Anticommutation bounds for the Ising–Dzyaloshinskii–Moriya model on a fan of 3 triangles

With Pauli matrices X, Y, Z on 5 sites, H is the sum of
−2ZᵢZⱼ + XᵢYⱼ − YᵢXⱼ on i–j = 1–2, 1–5, 2–3, 2–5, 3–4, 3–5, 4–5
Bound its lowest eigenvalue E₀.

Bounds, including those on the stars' eigenvalues, are rounded outwards (lower ones down, upper ones up). Percentages come from the printed bounds.

The 21 terms alone give E₀ ≥ −7×2 − 14×1 = −28. If strings P anticommute in pairs, (Σ cP)² = Σ c². Split H into such groups, and add up their minima:
  −2Z₁Z₂ + X₁Y₅ − Y₂X₅ ≥ −√6
  X₁Y₂ ≥ −1
  −Y₁X₂ − 2Z₂Z₃ ≥ −√5
  −2Z₁Z₅ + X₂Y₅ − Y₄X₅ ≥ −√6
  −Y₁X₅ − 2Z₂Z₅ + X₄Y₅ ≥ −√6
  X₂Y₃ − 2Z₃Z₄ + X₃Y₅ ≥ −√6
  −Y₂X₃ − Y₃X₄ − 2Z₃Z₅ ≥ −√6
  X₃Y₄ − Y₃X₅ − 2Z₄Z₅ ≥ −√6
So E₀ ≥ −6×√6 − 1 − √5 ≥ −17.934.

Halving some terms between two groups does better:
  −2Z₁Z₂ − Y₂X₃ + 0.5X₂Y₅ ≥ −√5.25
  0.5X₁Y₂ − 0.5Y₁X₅ − Z₂Z₅ ≥ −√1.5
  0.5X₁Y₂ + 0.5X₂Y₃ − Z₂Z₅ ≥ −√1.5
  −Y₁X₂ − 2Z₁Z₅ − Y₂X₅ ≥ −√6
  X₁Y₅ − Z₃Z₅ − Y₄X₅ ≥ −√3
  −0.5Y₁X₅ + 0.5X₂Y₅ − Z₄Z₅ ≥ −√1.5
  −2Z₂Z₃ − Y₃X₄ + X₃Y₅ ≥ −√6
  0.5X₂Y₃ + 0.5X₃Y₄ − Z₃Z₅ ≥ −√1.5
  −2Z₃Z₄ − 0.5Y₃X₅ + X₄Y₅ ≥ −√5.25
  0.5X₃Y₄ − 0.5Y₃X₅ − Z₄Z₅ ≥ −√1.5
So E₀ ≥ −2×√5.25 − 5×√1.5 − 2×√6 − √3 ≥ −17.338.

Or split H into stars, each with half of each of one site's bonds. Their lowest eigenvalues are at least −2.001 for {1,4}, −3.001 for {2,3} and −4.001 for {5}, so E₀ ≥ −14.005.

From above, take a stabilizer state with Z₁Z₂ = Z₁Z₅ = Z₂Z₃ = Z₃Z₄ = +1. Then Z₂Z₅ = Z₁Z₂·Z₁Z₅ = +1, Z₃Z₅ = Z₁Z₂·Z₁Z₅·Z₂Z₃ = +1 and Z₄Z₅ = Z₁Z₂·Z₁Z₅·Z₂Z₃·Z₃Z₄ = +1. The other 14 terms average 0, as each anticommutes with one of these (X₁Y₂ with Z₁Z₅, Y₁X₂ with Z₁Z₅, X₁Y₅ with Z₁Z₂, Y₁X₅ with Z₁Z₂, X₂Y₃ with Z₁Z₂, Y₂X₃ with Z₁Z₂, X₂Y₅ with Z₁Z₂, Y₂X₅ with Z₁Z₂, …). So E₀ ≤ −7×2 = −14.

Diagonalization certifies −14.00001 ≤ E₀ ≤ −13.99999. Relative to that upper bound, the groups are 24% off, the stars 0.036% and the stabilizer state <0.001%. A moment bound minimizes ⟨H⟩ requiring only ⟨O†O⟩ ≥ 0, for O in the span of 1 and:
  the 15 single Paulis (50 moments after symmetry): E₀ ≥ −23.766, 70% off
  the 21 terms, knowing only which anticommute (Lovász): E₀ ≥ −16.758, 20% off
  the terms, with their true products (101 moments): E₀ ≥ −14.00001, <0.001% off
  + all strings on a site or bond (255 moments): E₀ ≥ −14.00001, <0.001% off
  + products of touching terms (255 moments, 0.3 s): E₀ ≥ −14.00001, <0.001% off
  + products of any two terms (255 moments, 0.9 s): E₀ ≥ −14.00001, <0.001% off

Uncertified means of each type of term:
term | Lovász | last relaxation | a ground state
ZZ | 0.836 | 1.000 | 1.000
XY | −0.361 | 0.000 | 0.000
YX | 0.361 | 0.000 | 0.000